Bound states of a waveguide dead end with one lead

· · · A · B · · · ·
← C · D E F G H I J
· K L M · N · · O ·
P Q R · · · · · S ·

The lettered columns are 5, 3, 4, 4, 4, 3, 3, 4, 3 and 3 wide, and the rows, from the top, 4, 5, 4 and 3 high. The arrow continues its row or column to infinity. With hard walls, bound the eigenvalues λₙ of −∇² below the continuum.

Bounds are rounded outwards (lower ones down, upper ones up). Gaps and binding energies come from the printed numbers.

The lead is 5 wide, so the continuum's edge is π²/25 = 0.3947842. Hersch's method gives each shared border its own number p, and adds p∫ψ² over that border to the energy on one side and −p∫ψ² on the other, which changes nothing in total. Each piece then separates into intervals with these Robin coefficients at their ends (∞ at walls), and λ₁ is at least the lowest piece's level. The table gives each interval's two coefficients and its ground state, with rounded constants and coordinates measured within the piece, and adds up the exact levels, each rounded down.

piece | x ends: ground state | y ends: ground state | level ≥
A | (∞, ∞): sin(πx/4) | (−0.57, ∞): sinh(0.557(4−y)) | 0.616 − 0.311 = 0.305
B | (∞, ∞): sin(πx/3) | (−0.89, ∞): sinh(0.889(4−y)) | 1.096 − 0.790 = 0.306
C | (0.31, ∞): sin(0.668(3−x)) | (−0.4, ∞): sinh(0.383(5−y)) | 0.446 − 0.147 = 0.299
D | (∞, 0.24): sin(0.504x) | (−0.04, 0.57): sin(0.206(5−y) + 0.35) | 0.253 + 0.042 = 0.295
E | (−0.24, −0.06): cosh(0.309(4−x) − 0.20) | (∞, ∞): sin(πy/5) | −0.096 + 0.394 = 0.298
F | (0.06, 0.31): cos(0.319x − 0.19) | (0.89, 0.89): sin(0.443y + 0.46) | 0.101 + 0.196 = 0.297
G | (−0.31, 0.29): cosh(0.314(3−x) + 1.6) | (∞, ∞): sin(πy/5) | −0.099 + 0.394 = 0.295
H | (−0.29, 0.14): cosh(0.309(4−x) + 0.49) | (∞, ∞): sin(πy/5) | −0.096 + 0.394 = 0.298
I | (−0.14, 0.42): sin(0.164(3−x) + 0.37) | (0.89, ∞): sin(0.522(5−y)) | 0.026 + 0.272 = 0.298
J | (−0.42, ∞): sinh(0.302(3−x)) | (∞, ∞): sin(πy/5) | −0.092 + 0.394 = 0.302
K | (∞, −0.06): sin(0.482x) | (0, 0.4): cos(0.252y) | 0.232 + 0.063 = 0.295
L | (0.06, 0.06): cos(0.170x − 0.34) | (0.28, ∞): sin(0.517(4−y)) | 0.028 + 0.267 = 0.295
M | (−0.06, ∞): sin(0.350(4−x)) | (∞, 0.04): sin(0.417y) | 0.122 + 0.173 = 0.295
N | (∞, ∞): sin(πx/3) | (∞, −0.89): sinh(0.889y) | 1.096 − 0.790 = 0.306
O | (∞, ∞): sin(πx/3) | (0.9, −0.89): sinh(0.890y + 2.6) | 1.096 − 0.793 = 0.303
P | (∞, −0.89): sinh(0.890x) | (∞, ∞): sin(πy/3) | −0.792 + 1.096 = 0.304
Q | (0.89, −0.21): sin(0.153x + 0.17) | (∞, 0): sin(πy/6) | 0.023 + 0.274 = 0.297
R | (0.21, ∞): sin(0.493(4−x)) | (∞, −0.28): sin(0.227y) | 0.243 + 0.051 = 0.294
S | (∞, ∞): sin(πx/3) | (∞, −0.9): sinh(0.891y) | 1.096 − 0.795 = 0.301

The lead at C, with p = −0.31, has π²/25 − 0.31² ≥ 0.298. So λ₁ ≥ 0.294.

Cutting off a lead 1.5 widths down with a Robin wall of coefficient κ leaves a tail that costs at least its threshold minus κ². So λₙ is at least the smaller of that and the cut region's n-th level, which finite elements bound by Lehmann–Goerisch. The same functions, with tails that decay at the rate κ, give upper bounds. Binding is the edge minus the upper bound.

n | κ | lower | upper | binding/edge | gap/binding
1 | 0.2197 | 0.346472 | 0.346488 | 12.2% | 0.033%
2 | 0.1995 | 0.354921 | 0.354939 | 10.1% | 0.045%

Neumann cuts at the arrows' tails leave level 3 at or above 0.4100, so exactly two levels lie below the edge. The maps give the trial probabilities in percent (uncertified), with the sign of ψ, or ± where both signs matter.

n = 1, with under 1% in the lead:
 ·  ·  · <1  · <1  ·  ·  ·  ·
 · <1  ·  9 13 15  6  2  1 <1
 · 10 24  4  · <1  ·  · <1  ·
<1  6 10  ·  ·  ·  ·  · <1  ·

n = 2, with under 1% in the lead:
  ·   ·   ·  <1   ·  +1   ·   ·   ·   ·
  ·  <1   ·  +4 +13 +21 +10  +4  +1  <1
  · −10 −20  −1   ·  +1   ·   ·  <1   ·
 <1  −5  −9   ·   ·   ·   ·   ·  <1   ·